Where Temple's bound loses for ¹A₁g, ³E₁u and ¹E₁u in two electrons on six charges 3/2 (regular hexagon, R = 1.5 bohr)

Two electrons move in the continuum around fixed point charges: X(1), X(2), X(3), X(4), X(5) and X(6) go round a regular hexagon of side R, where R = 1.5. In atomic units Ĥ = h₁ + h₂ + 1/r₁₂, with h = −∇²/2 − (3/2)/r_X(1) − (3/2)/r_X(2) − (3/2)/r_X(3) − (3/2)/r_X(4) − (3/2)/r_X(5) − (3/2)/r_X(6). Energies omit the Coulomb energy among the centres, 6·(9/4)/1.5 + 6·(9/4)/2.598 + 3·(9/4)/3 ≈ 16.446. The point group is D6h, with X(1) at (1.50, 0, 0) and the others placed by symmetry. In each of the sectors ¹A₁g (totally symmetric), ³E₁u (transforming like x) and ¹E₁u, the levels are E₀ ≤ E₁ ≤ …, with each multiplet counted once. How is a trial function's residual spread over kinetic energy, and what does weighting it gain?

Bounds are rounded outwards (lower ones and ρ down, upper ones up), and gaps and percentages come from the printed numbers. Gaps, w and w·m are rounded up, and shares of ‖r‖² down.

Certified lower bounds on the levels of h include −5.428 (1a₁g), −4.891 (1e₁u), −4.074 (1e₂g) and −3.456 (2a₁g). Their sums bound the levels of Ĥ, as the repulsion is positive. Bazley's projection, 1/r₁₂ ≥ (Q r₁₂ Q)⁻¹ with Q spanned by the pairs of 24 orbitals, restores part of it:

sector | some low configurations without repulsion | Bazley's E₀ ≥ | Bazley's E₁ ≥
¹A₁g | (1a₁g)² −10.856, (1e₁u)² −9.782, 1a₁g 2a₁g −8.884 | −10.250 | −9.117
³E₁u | 1a₁g 1e₁u −10.319, 1e₁u 1e₂g −8.965, 1e₁u 2a₁g −8.347 | −9.871 | −8.464
¹E₁u | 1a₁g 1e₁u −10.319, 1e₁u 1e₂g −8.965, 1e₁u 2a₁g −8.347 | −9.603 | −8.375

For a normalized ψ of K symmetrized correlated Gaussians, λ = ⟨Ĥ⟩ is an upper bound and r = (Ĥ − λ)ψ is the residual. If λ < ρ ≤ E₁, then (Ĥ − E₀)(Ĥ − ρ) ≥ 0, which gives Temple's E₀ ≥ λ − ‖r‖²/(ρ − λ). Even with half its kinetic energy, h is certified to stay above −7.3. So with T the electrons' kinetic energy and any s > 0, Ĥ + c ≥ (T + s)/2 for c = 14.6 + s/2. Dividing the product by Ĥ + c discounts the residual's short wavelengths, and gives the weighted bound E₀ ≥ λ − μ(ρ + c)/(ρ − λ) for a certified μ ≥ 2⟨r|(T + s)⁻¹|r⟩. Both norms are rounded up far enough to cover the rounding of λ.

Both norms come from m(t) = ⟨r|exp(−tT)|r⟩, in which kinetic energies above about 1/t are damped: ‖r‖² = m(0), and μ must be at least 2∫exp(−st)m(t)dt over t > 0. That integrand is convex, so trapezoids overestimate it, and any μ ≥ Σ w·m will do. The weight w is exp(−st) times the lengths of the intervals beside t, with 2/s for the unbounded one. Each sector's first table has m for several bases, and that sum for the largest, all rounded up. Its second compares some smaller bases' gaps with their error, estimated by the height δ of their λ above the best one.

¹A₁g has ρ = −9.117, s = 2 and c = 15.6:

t | m, K = 4 | m, K = 16 | m, K = 64 | w | w·m
0 | 1.94 | 0.656 | 0.118 | 2.00×10⁻⁵ | 2.36×10⁻⁶
2×10⁻⁵ | not computed | not computed | 0.0202 | 0.000100 | 2.02×10⁻⁶
0.0001 | not computed | not computed | 0.00765 | 0.000480 | 3.68×10⁻⁶
0.0005 | not computed | 0.132 | 0.00222 | 0.00190 | 4.22×10⁻⁶
0.002 | 0.721 | 0.0572 | 0.000770 | 0.00947 | 7.30×10⁻⁶
0.01 | 0.260 | 0.0178 | 0.000221 | 0.0471 | 1.05×10⁻⁵
0.05 | 0.0825 | 0.00420 | 5.29×10⁻⁵ | 0.172 | 9.10×10⁻⁶
0.2 | 0.0191 | 0.000795 | 6.53×10⁻⁶ | 0.637 | 4.16×10⁻⁶
1 | 0.00140 | 6.63×10⁻⁵ | 4.14×10⁻⁷ | 0.244 | 1.02×10⁻⁷

The sum is at most 4.35×10⁻⁵. With μ = 4.35×10⁻⁵ and λ = −10.229630 the gap is 4.35×10⁻⁵·6.483/1.112630 ≤ 0.000254, against Temple's 0.118/1.112630 ≤ 0.107. So E₀ ∈ [−10.229884, −10.229630].

K | λ | δ | ‖r‖² | μ | Temple gap/δ | weighted gap/δ
1 | −10.064 | 0.166 | 3.39 | 0.312 | 22 | 13
2 | −10.159 | 0.0706 | 2.51 | 0.121 | 34 | 11
4 | −10.206 | 0.0236 | 1.94 | 0.0500 | 75 | 13
8 | −10.2225 | 0.00713 | 1.33 | 0.0166 | 169 | 14
16 | −10.2284 | 0.00123 | 0.656 | 0.00322 | 480 | 15

³E₁u has ρ = −8.464, s = 2 and c = 15.6:

t | m, K = 8 | m, K = 32 | m, K = 128 | w | w·m
0 | 1.58 | 0.429 | 0.0693 | 2.00×10⁻⁵ | 1.39×10⁻⁶
2×10⁻⁵ | not computed | not computed | 0.00548 | 0.000100 | 5.48×10⁻⁷
0.0001 | not computed | 0.110 | 0.00180 | 0.000480 | 8.64×10⁻⁷
0.0005 | not computed | 0.0407 | 0.000590 | 0.00190 | 1.13×10⁻⁶
0.002 | 0.365 | 0.0173 | 0.000224 | 0.00947 | 2.13×10⁻⁶
0.01 | 0.119 | 0.00483 | 7.18×10⁻⁵ | 0.0471 | 3.39×10⁻⁶
0.05 | 0.0315 | 0.00112 | 1.65×10⁻⁵ | 0.172 | 2.84×10⁻⁶
0.2 | 0.00640 | 0.000180 | 1.91×10⁻⁶ | 0.637 | 1.22×10⁻⁶
1 | 0.000514 | 6.90×10⁻⁶ | 4.83×10⁻⁸ | 0.244 | 1.18×10⁻⁸

The sum is at most 1.36×10⁻⁵. With μ = 1.36×10⁻⁵ and λ = −9.8609274 the gap is 1.36×10⁻⁵·7.136/1.3969274 ≤ 0.0000695, against Temple's 0.0693/1.3969274 ≤ 0.0497. So E₀ ∈ [−9.8609969, −9.8609274].

K | λ | δ | ‖r‖² | μ | Temple gap/δ | weighted gap/δ
1 | −9.613 | 0.248 | 3.94 | 0.398 | 14 | 10
2 | −9.765 | 0.0959 | 3.23 | 0.167 | 26 | 9.6
4 | −9.828 | 0.0329 | 2.37 | 0.0629 | 53 | 10
16 | −9.8585 | 0.00243 | 0.820 | 0.00549 | 242 | 12
32 | −9.86058 | 0.000347 | 0.429 | 0.000874 | 885 | 13

¹E₁u has ρ = −8.375, s = 2 and c = 15.6:

t | m, K = 8 | m, K = 32 | m, K = 128 | w | w·m
0 | 1.79 | 0.493 | 0.0844 | 2.00×10⁻⁵ | 1.69×10⁻⁶
2×10⁻⁵ | not computed | not computed | 0.00912 | 0.000100 | 9.12×10⁻⁷
0.0001 | not computed | 0.158 | 0.00324 | 0.000480 | 1.56×10⁻⁶
0.0005 | not computed | 0.0620 | 0.00110 | 0.00190 | 2.09×10⁻⁶
0.002 | 0.514 | 0.0252 | 0.000431 | 0.00947 | 4.09×10⁻⁶
0.01 | 0.178 | 0.00791 | 0.000138 | 0.0471 | 6.50×10⁻⁶
0.05 | 0.0498 | 0.00186 | 3.01×10⁻⁵ | 0.172 | 5.18×10⁻⁶
0.2 | 0.0108 | 0.000292 | 3.79×10⁻⁶ | 0.637 | 2.42×10⁻⁶
1 | 0.000957 | 1.55×10⁻⁵ | 1.43×10⁻⁷ | 0.244 | 3.49×10⁻⁸

The sum is at most 2.45×10⁻⁵. With μ = 2.45×10⁻⁵ and λ = −9.557029 the gap is 2.45×10⁻⁵·7.225/1.182029 ≤ 0.000150, against Temple's 0.0844/1.182029 ≤ 0.0715. So E₀ ∈ [−9.557179, −9.557029].

K | λ | δ | ‖r‖² | μ | Temple gap/δ | weighted gap/δ
2 | −9.445 | 0.112 | 3.30 | 0.191 | 28 | 12
4 | −9.520 | 0.0370 | 2.40 | 0.0747 | 57 | 13
8 | −9.542 | 0.0150 | 1.79 | 0.0327 | 102 | 13
16 | −9.5534 | 0.00363 | 0.909 | 0.00812 | 213 | 14
32 | −9.55649 | 0.000539 | 0.493 | 0.00137 | 774 | 16

At most 2.72 m(t) of ‖r‖² can lie at kinetic energies T < 1/t, so the rest lies higher. That share is shown for the largest basis, using a lower bound on its ‖r‖². The table also gives the factors by which the error and the two norms fall as K grows, and the enclosure's width relative to the ionization energy (the ion's ground energy, from a separate trial function, less this level's upper bound: −5.426 + 10.229 = 4.803 for ¹A₁g, −5.426 + 9.860 = 4.434 for ³E₁u, −5.426 + 9.557 = 4.131 for ¹E₁u).

sector | share of ‖r‖² | K | δ falls by | μ by | ‖r‖² by | width | seconds for the largest basis
¹A₁g | 1 − 2.72·0.00765/0.117 ≥ 82% at T > 10000 | 4 → 16 | 19 | 16 | 3.0 | 0.0053% | 39
³E₁u | 1 − 2.72·0.00548/0.0692 ≥ 78% at T > 50000 | 4 → 32 | 95 | 72 | 5.5 | 0.0016% | 120
¹E₁u | 1 − 2.72·0.00912/0.0842 ≥ 70% at T > 50000 | 8 → 32 | 28 | 24 | 3.6 | 0.0036% | 120